Young-diagram inequalities for the SU(4) dimer–plaquette chain

For each n ∈ ℤ, the sites aₙ, bₙ, cₙ and dₙ have four states (colours), P swaps two sites, and

H = Σₙ [4 [P(aₙ, bₙ) + P(aₙ, cₙ) + P(bₙ, dₙ) + P(cₙ, dₙ)] + 6 P(bₙ, cₙ) + 3 P(dₙ, aₙ₊₁)].

Bound the ground-state energy per cell, e, in exact rationals.

Bounds and percentage ranges are rounded outwards (lower ends down, upper ends up), but values after ≈ are rounded to the nearest. The gap and percentages come from the printed bounds.

Averaged over n, let x = ⟨P(aₙ, bₙ) + P(aₙ, cₙ) + P(bₙ, dₙ) + P(cₙ, dₙ)⟩/4, y = ⟨P(bₙ, cₙ)⟩ and z = ⟨P(dₙ, aₙ₊₁)⟩, so that e = 16x + 6y + 3z. A block here is two groups of sites, with one coupling inside each and one between them. The sum P(A) of all swaps in a group equals Σ(column − row) over the boxes of its Young diagram, which has at most four rows and is written by row lengths. The swaps across are P(A; B) = P(A ∪ B) − P(A) − P(B), and α⊗β → γ gives the diagrams of A, B and A ∪ B. A block's lowest level, averaged over its images under the lattice's symmetries, is a linear inequality on the means, and a linear program combines these.

Single bonds give x ≥ −1, y ≥ −1 and z ≥ −1, so e ≥ −16 − 6 − 3 = −25. Such blocks of three, four, five or six gain nothing in x, y and z alone.

Bring in the uncoupled p = ⟨P(aₙ, dₙ)⟩, which must cancel in the end:
- P(a₁, b₁, c₁, a₂; d₁) is least for [211]⊗[1] → [2111], at −5 + 2 = −3, so 2x + z + p ≥ −3.
- 2P(a₁, d₁; b₁) − P(a₁, d₁) is least for [11]⊗[1] → [111], at 2(−3 + 1) − (−1) = −3, tied with [2]⊗[1] → [21], so 4x − p ≥ −3.
Then e = (8/3)(2x + z + p) + (8/3)(4x − p) + 6y + (1/3)z ≥ −8 − 8 − 6 − 1/3 = −67/3 ≈ −22.3333. An optimal point is x = −5/6, y = −1, z = −1, p = −1/3.

All two-group blocks of up to six among seven consecutive sites (ordered a₁, b₁, c₁, d₁, a₂, …), with 11 unknowns, give e ≥ −860/39 ≈ −22.0513 from 6 inequalities, a separate certificate that is not printed. The uncoupled p was picked with hindsight, by trying subsets of the means in this program's certificate.

From above, take products of antisymmetrized blocks. A swap is −1 inside one, and between blocks its mean is the chance of equal colours. Periods of 1, 2 and 3 cells were searched.
- Single sites, repeated every cell: give colour 1 to a₁, colour 2 to b₁, colour 3 to c₁ and colour 4 to d₁. Then x = 0, y = 0 and z = 0, so e ≤ 0.
- Pairs, repeated every cell: antisymmetrize b₁c₁ in colours {1, 2} and d₁a₂ in colours {3, 4}. Then x = 0, y = −1 and z = −1, so e ≤ −9.
- Up to four sites, repeated every cell: antisymmetrize a₁b₁c₁d₁ in a singlet. Then x = −1, y = −1 and z = 1/4, so e ≤ −85/4 = −21.25.

Numerically, weighted clusters of 8 sites certify e ≥ −21.862 (0.6 s for the best cluster tried), and a matrix-product state of bond dimension 32 certifies e ≤ −21.698 (5 s). The gap between the rational bounds −860/39 (from all two-group blocks) and −85/4 is 0.801, about 2.9% of the best upper bound's depth below the infinite-temperature energy of 6.25. By the numerical bounds, the rational lower bound's own error is 23 to 45% of that gap.

The matrix-product state has x = −0.97066, y = −1.00000, z = −0.05606 and p = −0.91743 (uncertified). Its excess over −67/3, which includes its own error, is the sum of each inequality's slack times its multiplier:

inequality | slack | multiplier | product
2x + z + p ≥ −3 | 0.08519 | 8/3 | 0.2272
4x − p ≥ −3 | 0.03479 | 8/3 | 0.0928
y ≥ −1 | 0.00000 | 6 | 0.0000
z ≥ −1 | 0.94394 | 1/3 | 0.3146

These products, from the rounded means, add up to 0.6346.